Rydberg blockade on a 17-site patch of the square lattice, at detuning Δ = 1

17 atoms sit on a square grid of spacing 1 (dots are empty):
  .  .  .  1  .  .  .
  .  .  .  2  .  .  .
  .  .  3  4  5  .  .
  6  7  8  9 10 11 12
  .  . 13 14 15  .  .
  .  .  . 16  .  .  .
  .  .  . 17  .  .  .
A radius of 1.2 blockades 20 pairs: 1–2, 2–4, 3–4, 3–8, 4–5, 4–9, 5–10, 6–7, 7–8, 8–9, 8–13, 9–10, 9–14, 10–11, 10–15, 11–12, 13–14, 14–15, 14–16, 16–17. No such pair may be doubly excited. In units of half the Rabi frequency, H = −Σ σˣᵢ − Δk on the allowed configurations, where k counts excited atoms and Δ = 1. Bound the lowest energy E₀.

Bounds, including those on Hψ/ψ, ⟨k⟩ and the cliques' levels, are rounded outwards (lower ones down, upper ones up). Widths come from the printed bounds.

Keeping the blockade only inside the cliques {1,2}, {3,4}, {5,10}, {6,7}, {8,13}, {9}, {11,12}, {14,15}, {16,17} enlarges the space, which can only lower the energy. Each clique is then a superatom whose drive grows as √size, with lowest level −(1 + √(1 + 4×2))/2 = −2 and −(1 + √(1 + 4×1))/2 > −1.619, so E₀ ≥ −8×2 − 1.619 = −17.619.

Off-diagonal elements are ≤ 0, so E₀ ≥ min Hψ/ψ for any ψ > 0 (Barta). The N(k) configurations with k excitations leave at most F(k) atoms free to be excited. Take ψ = 1ᵏ. Then Hψ/ψ (last column) is lowest for an excited set that leaves the most free:
k | N | such a set | its free atoms | F | −k − k − F ≥
0 | 1 | {} | {1…17} | 17 | −17
1 | 17 | {1} | {3…17} | 15 | −17
2 | 116 | {1,6} | {3,4,5,8…17} | 13 | −17
3 | 418 | {1,6,12} | {3,4,5,8,9,10,13…17} | 11 | −17
4 | 876 | {1,6,12,17} | {3,4,5,8,9,10,13,14,15} | 9 | −17
5 | 1109 | {3,5,9,13,15} | {1,2,6,7,11,12,16,17} | 8 | −18
6 | 858 | {1,3,5,9,13,15} | {6,7,11,12,16,17} | 6 | −18
7 | 404 | {1,3,5,6,9,13,15} | {11,12,16,17} | 4 | −18
8 | 113 | {1,3,5,6,9,11,13,15} | {16,17} | 2 | −18
9 | 16 | {1,3,5,6,9,11,13,15,16} | {} | 0 | −18
So this ψ gives E₀ ≥ −18.00. From above, ψ = 1.4ᵏ weights the rows by N×1.96ᵏ ≈ 1, 33.3, 446, 3147, 12,928, 32,078, 48,643, 44,893, 24,611, 6830. The unrounded weights give ⟨k⟩ ≥ 6.260, so E₀ ≤ −(1 + 2/1.4)⟨k⟩ ≤ −15.20.

Now let ψ be any function of k. Barta gives E₀ ≥ −17.87 if every ratio r(k) = ψ(k+1)/ψ(k) has F(k)r(k) ≤ 17.87 − k − k/r(k−1). Rounding each down:
  r(0) = 17.87/17 → 1.051
  r(1) = (17.87 − 1 − 1/1.051)/15 → 1.061
  r(2) = (17.87 − 2 − 2/1.061)/13 → 1.075
  r(3) = (17.87 − 3 − 3/1.075)/11 → 1.098
  r(4) = (17.87 − 4 − 4/1.098)/9 → 1.136
  r(5) = (17.87 − 5 − 5/1.136)/8 → 1.058
  r(6) = (17.87 − 6 − 6/1.058)/6 → 1.033
  r(7) = (17.87 − 7 − 7/1.033)/4 → 1.023
  r(8) = (17.87 − 8 − 8/1.023)/2 → 1.024
and finally 17.87 − 9 − 9/1.024 ≈ 0.081 ≥ 0. This is a tridiagonal eigenproblem with squared off-diagonals (k+1)F(k) = 17, 30, 39, 44, 45, 48, 42, 32, 18. Rayleigh's upper bound replaces F(k) by its mean (k+1)N(k+1)/N(k), giving 17, 2²×116/17 ≈ 27.3, 3²×418/116 ≈ 32.4, 4²×876/418 ≈ 33.5, 5²×1109/876 ≈ 31.6, 6²×858/1109 ≈ 27.9, 7²×404/858 ≈ 23.1, 8²×113/404 ≈ 17.9, 9²×16/113 ≈ 11.5.

Or each excited atom brings its own factor:
atoms | neighbours | factor | true occupation ≈
1, 6, 12, 17 | 1: {2} | 1 | 0.34
2, 7, 11, 16 | 2: {1,4} | 1 | 0.33
3, 5, 13, 15 | 3: {4,8} | 1.21 | 0.72
4, 8, 10, 14 | 4: {2,3,5,9} | 0.78 | 0.001
9 | 9: {4,8,10,14} | 1.21 | 0.71
Of the 3928 configurations, none is worse than the first of these three:
  none excited, all free: −8×1 − 5×1.21 − 4×0.78 ≥ −17.170
  {1} excited, {3…17} free: −1 − 1/1 − 5×1.21 − 4×0.78 − 6×1 ≥ −17.170
  {1,6} excited, {3,4,5,8…17} free: −2 − 2/1 − 5×1.21 − 4×0.78 − 4×1 ≥ −17.170
So E₀ ≥ −17.170, against −18.00 with one factor.

Barta's and Rayleigh's bounds, each optimized separately, with parameters counted after symmetry and widths relative to the 7.1049 that driving provably gains below −9:
  ψ(k), from the two tridiagonal eigenvalues (9 parameters): [−17.8654, −15.2420], 37%
  a factor per excited atom (5 parameters): [−17.1438, −16.1039], 15%
  × a function of k (13 parameters, 0.1 s): [−16.9093, −16.1040], 11%
  × a factor per free atom (17 parameters, 0.6 s): [−16.1631, −16.1048], 0.82%
  × pair factors at distance 2 in the blockade graph (22 parameters, 0.5 s): [−16.1245, −16.1049], 0.28%
  eigenvector (all 3928 configurations): [−16.1050, −16.1049]

Elsewhere ψ(k) gives [−3.83, −3.62] at Δ = −4, [−12.39, −10.37] at Δ = 0, [−24.56, −22.23] at Δ = 2 and [−180.90, −180.56] at Δ = 20. For large Δ the ends approach −9Δ − 18/Δ and −9Δ − 11.5/Δ.